Chiral 3-state clock chain, with J₁, J₂, J₃ and D₁

An infinite chain has angles φ that are multiples of 120°. The energy is the sum over i of w = J₁·2cos(φᵢ − φᵢ₋₁) + J₂·2cos(φᵢ − φᵢ₋₂) + J₃·2cos(φᵢ − φᵢ₋₃) + D₁·2cos(φᵢ − φᵢ₋₁ − 120°). Bound the least energy per site, E₀, over all sequences, for (J₁, J₂, J₃, D₁) = (−4, 3, −2, −1), (2, −2, 1, −2) and (−2, 1, 1, −1).

Only the turns φᵢ − φᵢ₋₁ matter. Write each as a digit, in units of 120°. A sequence is a walk v → v′ on 9 states, the last two symbols, and w(x) is the cost of appending x. For any function u, u(v′) − u(v) telescopes, so E₀ ≥ min [w + u(v′) − u(v)] over all steps. Any cycle's mean cost is an upper bound, and the best u reaches the minimum mean cycle.

For (−4, 3, −2, −1), no step is cheaper than appending 0 to 12, so E₀ ≥ −8 − 3 − 4 + 1 = −14. Howard's policy iteration chooses one step p from each state, at first the cheapest. It keeps the best cycle, reroutes the states that miss it, and solves u(v) = w − (cycle mean) + u(v′) along p. The next round takes the steps of least w + u(v′). The table gives each round's p, after rerouting, and its u.

v | w(0) | w(1) | w(2) | p₁ | u₁
00 | −5 | 1 | 4 | 1 | 27/4
01 | −8 | 1 | 7 | 0 | 0
02 | −8 | 4 | 4 | 0 | −3/2
10 | 1 | 1 | −2 | 2 | 9/4
11 | −8 | −5 | 13 | 0 | 0
12 | −14 | 10 | 4 | 0 | −15/2
20 | 1 | −5 | 4 | 1 | 3/4
21 | −14 | 1 | 13 | 0 | −6
22 | −8 | 10 | −2 | 0 | −3/2

Round 1: repeating (0201) gives E₀ ≤ −23/4. Take u = u₁. Then no excess Δ = w + u(v′) − u(v) + 23/4 is negative:

v | u | Δ(0) | Δ(1) | Δ(2)
00 | 27/4 | 3/4 | 0 | 3/2
01 | 0 | 0 | 27/4 | 21/4
02 | −3/2 | 0 | 21/4 | 39/4
10 | 9/4 | 45/4 | 9/2 | 0
11 | 0 | 0 | 3/4 | 45/4
12 | −15/2 | 0 | 69/4 | 63/4
20 | 3/4 | 51/4 | 0 | 15/2
21 | −6 | 0 | 51/4 | 69/4
22 | −3/2 | 0 | 45/4 | 15/4

Δ vanishes along 02 → 20 → 01 → 10 → 02, which repeats (0102), so E₀ = (2J₁ − 4J₂ + 2J₃ − D₁)/4 = −23/4. No other cycle ties. A cheapest fault, …(0102) 010102 (0102)…, pays 9/2 on 10 → 01. Now vary J₃ alone. As E₀ is concave, certificates at the crossings and limits (not shown) prove the whole table.

a ground state | E₀ | range
(0) | 2J₃ − 1 | J₃ ≤ −5/2
(0102) | (2J₃ − 19)/4 | −5/2 ≤ J₃ ≤ −1/2
(01) | (−11 − 2J₃)/2 | J₃ ≥ −1/2

For (2, −2, 1, −2), no step is cheaper than appending 1 to 12, so E₀ ≥ −2 − 4 − 1 − 4 = −11.

v | w(0) | w(1) | w(2) | p₁ | u₁ | p₂ | u₂
00 | 4 | −5 | 1 | 1 | 4 | 1 | 9
01 | 7 | −5 | −2 | 1 | 2 | 1 | 6
02 | 7 | −8 | 1 | 1 | 1 | 1 | 3
10 | 1 | −5 | 4 | 1 | 4 | 1 | 9
11 | 7 | −2 | −5 | 2 | 0 | 2 | 3
12 | 10 | −11 | 1 | 1 | −2 | 1 | 0
20 | 1 | −2 | 1 | 1 | 7 | 1 | 12
21 | 10 | −5 | −5 | 1 | 2 | 2 | 3
22 | 7 | −11 | 4 | 1 | −2 | 1 | 0

Gaps are relative to the full range of the energy per site, from the minimum to the maximum mean cycle, 12.
Round 1: repeating (211) gives E₀ ≤ −7. The worst step, 21 → 12, gives E₀ ≥ −5 − 2 − 2 = −9, a gap of 17%.
Round 2: repeating (12) gives E₀ ≤ −8. Take u = u₂. Then no excess Δ = w + u(v′) − u(v) + 8 is negative:

v | u | Δ(0) | Δ(1) | Δ(2)
00 | 9 | 12 | 0 | 3
01 | 6 | 18 | 0 | 0
02 | 3 | 24 | 0 | 6
10 | 9 | 9 | 0 | 6
11 | 3 | 21 | 6 | 0
12 | 0 | 30 | 0 | 9
20 | 12 | 6 | 0 | 0
21 | 3 | 24 | 3 | 0
22 | 0 | 27 | 0 | 12

Δ vanishes along 12 → 21 → 12, which repeats (12), so E₀ = (4J₂ + D₁ − 2J₁ − 2J₃)/2 = −8. No other cycle ties. A cheapest fault, …(12) 112 (12)…, pays 3 on 21 → 11. Now vary D₁ alone.

a ground state | E₀ | range
(1) | 2 + 2D₁ | D₁ ≤ −7
(112) | D₁ − 5 | −7 ≤ D₁ ≤ −4
(12) | (D₁ − 14)/2 | −4 ≤ D₁ ≤ 4
(122) | −5 | 4 ≤ D₁ ≤ 11/2
(0022) | (1 − 2D₁)/2 | D₁ ≥ 11/2

For (−2, 1, 1, −1), no step is cheaper than appending 0 to 01, so E₀ ≥ −4 − 1 − 1 + 1 = −5.

v | w(0) | w(1) | w(2) | p₁ | u₁ | p₂ | u₂
00 | 1 | −2 | 1 | 1 | 0 | 1 | 3/2
01 | −5 | −2 | 7 | 0 | −1 | 0 | 0
02 | −5 | 4 | 1 | 0 | −1 | 0 | 3/2
10 | −2 | −2 | 4 | 0 | 1 | 1 | 3/2
11 | −5 | 1 | 4 | 0 | −1 | 0 | 0
12 | −2 | 1 | 1 | 0 | 2 | 0 | 9/2
20 | −2 | 1 | 1 | 0 | 1 | 0 | 3
21 | −2 | −2 | 4 | 0 | 2 | 1 | 3/2
22 | −5 | 1 | 4 | 0 | −1 | 0 | 3/2

Gaps are relative to the full range, 15/2.
Round 1: repeating (100) gives E₀ ≤ −3. The worst step, 21 → 11, gives E₀ ≥ −2 − 1 − 2 = −5, a gap of 27%.
Round 2: repeating (01) gives E₀ ≤ −7/2. Take u = u₂. Then no excess Δ = w + u(v′) − u(v) + 7/2 is negative:

v | u | Δ(0) | Δ(1) | Δ(2)
00 | 3/2 | 9/2 | 0 | 9/2
01 | 0 | 0 | 3/2 | 15
02 | 3/2 | 0 | 15/2 | 9/2
10 | 3/2 | 3/2 | 0 | 15/2
11 | 0 | 0 | 9/2 | 12
12 | 9/2 | 0 | 3/2 | 3/2
20 | 3 | 0 | 3/2 | 3
21 | 3/2 | 3/2 | 0 | 21/2
22 | 3/2 | 0 | 9/2 | 15/2

Δ vanishes along 01 → 10 → 01, which repeats (01), so E₀ = (J₁ − 2J₂ − 2J₃ + D₁)/2 = −7/2. No other cycle ties. A cheapest fault, …(01) 001 (01)…, pays 3/2 on 10 → 00. Now vary J₂ alone.

a ground state | E₀ | range
(0) | 2J₂ − 1 | J₂ ≤ −1
(001) | −3 | −1 ≤ J₂ ≤ 1/2
(01) | (−5 − 2J₂)/2 | J₂ ≥ 1/2